Sums of squares for the gap of a spin-2 chain with a deformed double valence bond

On an infinite chain with the spin-2 states |2⟩, |1⟩, |0⟩, |−1⟩, |−2⟩, Ω has amplitudes ⋯A(s₁)A(s₂)⋯, where
A(2) = [[0,0,9], [0,0,0], [0,0,0]]
A(1) = [[0,1,0], [0,0,−1], [0,0,0]]
A(0) = [[1,0,0], [0,−2,0], [0,0,1]]
A(−1) = [[0,0,0], [−1,0,0], [0,1,0]]
A(−2) = [[0,0,0], [0,0,0], [1,0,0]]
In H = Σhᵢ, each h projects 2 adjacent sites on the kernel of their density matrix in Ω. Bound the bulk gap Δ.

All bounds are rounded outwards (lower ones down, upper ones up).

The entries of A(s₁)A(s₂) give the 2-site states that occur in Ω:
(1,1): 9|2,−2⟩ − |1,−1⟩ + |0,0⟩
(1,2): 9|2,−1⟩ − 2|1,0⟩ + |0,1⟩
(1,3): 9|2,0⟩ − |1,1⟩ + 9|0,2⟩
(2,1): −|1,−2⟩ + 2|0,−1⟩ − |−1,0⟩
(2,2): −|1,−1⟩ + 4|0,0⟩ − |−1,1⟩
(2,3): −|1,0⟩ + 2|0,1⟩ − 9|−1,2⟩
(3,1): |0,−2⟩ − |−1,−1⟩ + |−2,0⟩
(3,2): |0,−1⟩ − 2|−1,0⟩ + |−2,1⟩
(3,3): |0,0⟩ − |−1,1⟩ + 9|−2,2⟩
They span 9 of 25 dimensions. Products of length 2 span all 3×3 matrices and 3 sites have exactly 9 zero-energy states. So on any longer stretch those differ only by their end indices, and Ω is the infinite chain's only one. The range of h, split into the parts P that it does not mix, is the orthogonal complement, spanned by these orthogonal vectors (squared norms in brackets):
P₁: φ₁ = |2,2⟩ (1); φ₂ = |2,1⟩ (1); φ₃ = |1,2⟩ (1); φ₄ = |−1,−2⟩ (1); φ₅ = |−2,−1⟩ (1); φ₆ = |−2,−2⟩ (1)
P₂: φ₇ = |2,0⟩ − |0,2⟩ (2); φ₈ = |2,0⟩ + 18|1,1⟩ + |0,2⟩ (326)
P₃: φ₉ = |2,−1⟩ + 3|1,0⟩ − 3|0,1⟩ − |−1,2⟩ (20); φ₁₀ = |2,−1⟩ + 9|1,0⟩ + 9|0,1⟩ + |−1,2⟩ (164)
P₄: φ₁₁ = |2,−2⟩ + 9|1,−1⟩ − 9|−1,1⟩ − |−2,2⟩ (164); φ₁₂ = |2,−2⟩ + 18|1,−1⟩ + 9|0,0⟩ + 18|−1,1⟩ + |−2,2⟩ (731)
P₅: φ₁₃ = |1,−2⟩ + |0,−1⟩ + |−1,0⟩ + |−2,1⟩ (4); φ₁₄ = 3|1,−2⟩ + |0,−1⟩ − |−1,0⟩ − 3|−2,1⟩ (20)
P₆: φ₁₅ = |0,−2⟩ + |−1,−1⟩ (2); φ₁₆ = |0,−2⟩ − |−1,−1⟩ − 2|−2,0⟩ (6)

The transfer map E(X) = ΣA(s)XA(s)ᵀ is [[1,1,81], [1,4,1], [1,1,1]] on X₁₁,X₂₂,X₃₃, [[−2,−1], [−1,−2]] on X₁₂,X₂₃ (likewise transposed) and 1 on X₁₃ (likewise transposed). From (x + 3)²(x + 1)²(x − 1)²(x³ − 6x² − 74x + 240) = 0 its top eigenvalue is λ = 10.795, with left eigenvector L = diag(1, 1.385, 8.411) and right R = diag(1, 0.1647, 0.1189). The next in modulus is −7.6874, so the correlation length is 2.95.

Upper bound. Superpose, with phases zˣ = e^(ikx), the states in which site x has B in place of A, where B(2) = 0, B(1) = e₂₃, B(0) = 2e₁₁ + 2e₂₂, B(−1) = −e₂₁, B(−2) = 2e₃₁ in matrix units eᵢⱼ. A term of H feels only the copies with B under it, and each φ with N ≠ 0 contributes (from unrounded λ, L and R, here and below):
φ | N = ⟨φ|BA + zAB⟩ | tr(N†LNR)/‖φ‖²
φ₇ | −18e₁₃ | 19.261
φ₈ | (18+18z)e₁₃ | 0.23634 + 0.23634 cos k
φ₉ | (−6+6z)e₁₂ + (18+6z)e₂₃ | 3.5566 + 1.1855 cos k
φ₁₀ | (18+18z)e₁₂ + (−18−18z)e₂₃ | 1.3012 + 1.3012 cos k
φ₁₁ | 9ze₁₁ + 18e₂₂ + (−18−9z)e₃₃ | 3.4139 + 1.9756 cos k
φ₁₂ | (18+18z)e₁₁ + (−36−36z)e₂₂ + (18+18z)e₃₃ | 2.5814 + 2.5814 cos k
φ₁₃ | (−2−2z)e₂₁ + (2+2z)e₃₂ | 5.5394 + 5.5394 cos k
φ₁₄ | (2−2z)e₂₁ + (−6−2z)e₃₂ | 3.3236 + 1.1079 cos k
φ₁₅ | ze₃₁ | 4.2053
φ₁₆ | (−4−z)e₃₁ | 23.830 + 11.214 cos k
The sum 67.249 + 25.141 cos k, over λ²tr(LR) = 259.66, is the energy per site: 0.1622 at k = π. Less their component 0.795 along Ω, copies 0,1,2,3 sites apart overlap by 1.03, −0.492, 0.540, −0.334, and the Fourier sum of all overlaps is the squared norm per site, 5.490. So Δ ≤ 0.0296. The single mode Σₓe^(ikx)(Oₓ − ⟨O⟩)Ω with O = Sᶻ and k = π gives 0.0296. Optimizing B on 1, 2, 3 sites (36, 180, 900 parameters, 4 s) gives Δ ≤ 0.0294, 0.0241, 0.0216 at k = π.

Lower bounds. Let εₘ be the least nonzero level of m consecutive terms with open ends. Terms more than 1 apart commute, so their products are ≥ 0, and ‖h‖ ≤ 1. Squaring the block and adding its translates, as Knabe did, then gives Δ ≥ (mεₘ − 1)/(m − 1), which no length below makes positive. More flexibly, a semidefinite program makes Σᵢⱼhᵢhⱼ/(m − |i − j|) − γΣhᵢ/m + Y⊗1 − 1⊗Y ≥ 0 on the block, where Y acts on the excited states of m − 1 terms, within each class of strings that they connect. Over all translates Y cancels and only distant products are missing, so H² ≥ γH and Δ ≥ γ.
m | largest matrix | εₘ ≥ | unknowns in Y | γ | seconds
2 | 19 | 0.0219 | 21 | fails (≈ −0.93) | 0.04
3 | 85 | 0.0242 | 768 | fails (≈ −0.065) | 0.6
4 | 381 | 0.0219 | – | not run | 0.3

So Δ ≤ 0.0216, and none of these lower bounds is positive. A ring of 6 sites has gap 0.00789 (uncertified).